The order of the low levels of two electrons on charges 1, 1, 3/2, 1 and 1 (trigonal bipyramid, R = 2 bohr)

Two electrons move in the continuum around fixed point charges: X(1) and X(2) are the poles of a trigonal bipyramid with every edge R, and X(3), X(4) and X(5) go round its equator, where R = 2. In atomic units Ĥ = h₁ + h₂ + 1/r₁₂, with h = −∇²/2 − 1/r_X(1) − 1/r_X(2) − (3/2)/r_X(3) − 1/r_X(4) − 1/r_X(5). Energies omit the Coulomb energy among the centres, 5·1/2 + 4·(3/2)/2 + 1/3.266 ≈ 5.806. The point group is C2v, with X(1) at (0, 1.63, −0.10), X(3) at (0, 0, 1.05) and X(4) at (1.00, 0, −0.68) and the others placed by symmetry. Levels are numbered 1¹A₁, 2¹A₁, … in each sector. How much of their order can be proved?

Bounds are rounded outwards (lower ones down, upper ones up). Gaps come from the printed numbers.

The states of h below −0.7 are counted by the eigenvalues above 1 of its Birman–Schwinger kernel. Expanding that in 1425 Sturmians, with a bound on the rest, shows that eigenvalue number 30 is at most 0.969, so there are only 29: 12×a₁ + 7×b₂ + 7×b₁ + 3×a₂. Gaussian orbitals |i⟩ approximate those, and 2×b₂ + 3×a₁ + b₁ + a₂ more allow for correlation. Bounds on their residuals prove h ≥ Σ eᵢ|i⟩⟨i| − 0.7(1 − P), where P projects on all 36. These are the main ones used below, with their radius about the centre of charge, their mean inverse distance from each kind of centre (which shows where they sit) and their e:

orbital | √⟨r²⟩ | ⟨1/r_X(1)⟩ | ⟨1/r_X(3)⟩ | ⟨1/r_X(4)⟩ | e
1a₁ | 1.28 | 0.59 | 1.17 | 0.68 | −3.341
2a₁ | 1.58 | 0.52 | 1.06 | 0.72 | −2.570
1b₂ | 1.81 | 0.81 | 0.55 | 0.53 | −2.433
1b₁ | 1.71 | 0.48 | 0.54 | 0.86 | −2.307
3a₁ | 2.1 | 0.77 | 0.51 | 0.54 | −1.893
4a₁ | 2.6 | 0.41 | 0.51 | 0.46 | −1.577
2b₁ | 2.4 | 0.39 | 0.55 | 0.52 | −1.490
2b₂ | 2.5 | 0.46 | 0.51 | 0.42 | −1.477
5a₁ | 2.5 | 0.40 | 0.50 | 0.52 | −1.470
1a₂ | 2.5 | 0.46 | 0.42 | 0.45 | −1.439

Without repulsion a configuration has its bare energy, the sum of its e. A state with an electron outside P is only known to lie above −3.341 − 0.7 = −4.041, a ceiling on every bound from these orbitals. Bazley's projection restores part of the repulsion: by Cauchy–Schwarz, 1/r₁₂ is at least the operator that is (Q r₁₂ Q)⁻¹ on a set Q of configurations and 0 elsewhere, so that replacement lowers every level. Here Q holds all 1296 products, and the true Ĥ in the same space gives upper bounds (48 s). Each gap is relative to the level's distance below the one-electron ion at −3.339.

level | leading configuration (uncertified) | its bare energy | lower | upper | gap
1¹A₁ | (1a₁)² 94% | −3.341 − 3.341 = −6.682 | −5.984 | −5.951 | 1.3%
1³A₁ | 1a₁ 2a₁ 99% | −3.341 − 2.570 = −5.911 | −5.417 | −5.404 | 0.63%
1³B₂ | 1a₁ 1b₂ 98% | −3.341 − 2.433 = −5.774 | −5.308 | −5.294 | 0.72%
1¹B₂ | 1a₁ 1b₂ 95% | −3.341 − 2.433 = −5.774 | −5.181 | −5.144 | 2.0%
1³B₁ | 1a₁ 1b₁ 98% | −3.341 − 2.307 = −5.648 | −5.170 | −5.153 | 0.94%
2¹A₁ | 1a₁ 2a₁ 90% | −3.341 − 2.570 = −5.911 | −5.167 | −5.112 | 3.1%
1¹B₁ | 1a₁ 1b₁ 94% | −3.341 − 2.307 = −5.648 | −5.058 | −5.018 | 2.4%
2³A₁ | 1a₁ 3a₁ 98% | −3.341 − 1.893 = −5.234 | −4.791 | −4.766 | 1.8%
3¹A₁ | 1a₁ 3a₁ 80% | −3.341 − 1.893 = −5.234 | −4.783 | −4.757 | 1.8%
4¹A₁ | (2a₁)² 60% | −2.570 − 2.570 = −5.140 | −4.573 | −4.539 | 2.8%
2³B₂ | 2a₁ 1b₂ 97% | −2.570 − 2.433 = −5.003 | −4.545 | −4.528 | 1.4%
2¹B₂ | 2a₁ 1b₂ 73% | −2.570 − 2.433 = −5.003 | −4.535 | −4.518 | 1.4%
3³A₁ | 1a₁ 4a₁ 95% | −3.341 − 1.577 = −4.918 | −4.522 | −4.509 | 1.1%
5¹A₁ | 1a₁ 4a₁ 79% | −3.341 − 1.577 = −4.918 | −4.475 | −4.452 | 2.1%
2¹B₁ | 1a₁ 2b₁ 63% | −3.341 − 1.490 = −4.831 | −4.435 | −4.417 | 1.7%
2³B₁ | 2a₁ 1b₁ 63% | −2.570 − 2.307 = −4.877 | −4.427 | −4.409 | 1.7%
4³A₁ | 1a₁ 5a₁ 95% | −3.341 − 1.470 = −4.811 | −4.412 | −4.396 | 1.5%
1¹A₂ | 1a₁ 1a₂ 76% | −3.341 − 1.439 = −4.780 | −4.408 | −4.395 | 1.2%
3³B₂ | 1a₁ 2b₂ 95% | −3.341 − 1.477 = −4.818 | −4.407 | −4.392 | 1.4%
3³B₁ | 1a₁ 2b₁ 61% | −3.341 − 1.490 = −4.831 | −4.391 | −4.373 | 1.7%
1³A₂ | 1a₁ 1a₂ 96% | −3.341 − 1.439 = −4.780 | −4.388 | −4.372 | 1.5%

The same calculation puts every other level at −4.363 or above, so exactly 10·1 + 11·3 = 43 states lie lower, counting each level's spin and spatial degeneracy. The proved order is 1¹A₁ < 1³A₁ < 1³B₂ < {1¹B₂, 1³B₁, 2¹A₁} < 1¹B₁ < {2³A₁, 3¹A₁} < {4¹A₁, 2³B₂, 2¹B₂, 3³A₁} < 5¹A₁ < {2¹B₁, 2³B₁, 4³A₁, 1¹A₂, 3³B₂} < {3³B₁, 1³A₂}, with chains of overlapping enclosures in braces. Within braces, 4¹A₁ lies below 2¹B₂ and 3³A₁; 2³B₂ lies below 3³A₁; 2¹B₁ lies below 4³A₁, 1¹A₂ and 3³B₂; 2³B₁ lies below 1¹A₂ and 3³B₂. Repulsion puts 1³B₂ below 2¹A₁, although 1a₁ 1b₂ starts 0.137 above 1a₁ 2a₁.

Separate Temple–Lehmann bounds with correlated Gaussians, listed only where they beat Bazley's and at least halve the gap, narrow 1¹A₁ to [−5.955728, −5.955501], 1³A₁ to [−5.406507, −5.406033] and 1³B₂ to [−5.296292, −5.296068].

Where one configuration makes up at least half of both a triplet and a singlet of the same symmetry, the best of these enclosures test Hund's rule. The means are those of the pure configuration in each spin:

configuration | levels | ⟨r₁₂⟩ | ⟨1/r₁₂⟩ | singlet − triplet | lower level
1a₁ 2a₁ | 1³A₁, 2¹A₁ | 2.18, 1.55 | 0.518, 0.884 | [0.239033, 0.294507] | triplet
1a₁ 1b₂ | 1³B₂, 1¹B₂ | 2.31, 1.84 | 0.493, 0.687 | [0.115068, 0.152292] | triplet
1a₁ 1b₁ | 1³B₁, 1¹B₁ | 2.24, 1.84 | 0.507, 0.696 | [0.095, 0.152] | triplet
1a₁ 3a₁ | 2³A₁, 3¹A₁ | 2.37, 2.30 | 0.478, 0.567 | [−0.017, 0.034] | undecided
2a₁ 1b₂ | 2³B₂, 2¹B₂ | 2.33, 2.18 | 0.488, 0.570 | [−0.007, 0.027] | undecided
1a₁ 4a₁ | 3³A₁, 5¹A₁ | 2.71, 2.63 | 0.432, 0.529 | [0.034, 0.070] | triplet
1a₁ 2b₁ | 3³B₁, 2¹B₁ | 2.49, 2.42 | 0.469, 0.532 | [−0.062, −0.026] | singlet
1a₁ 1a₂ | 1³A₂, 1¹A₂ | 2.69, 2.67 | 0.427, 0.459 | [−0.036, −0.007] | singlet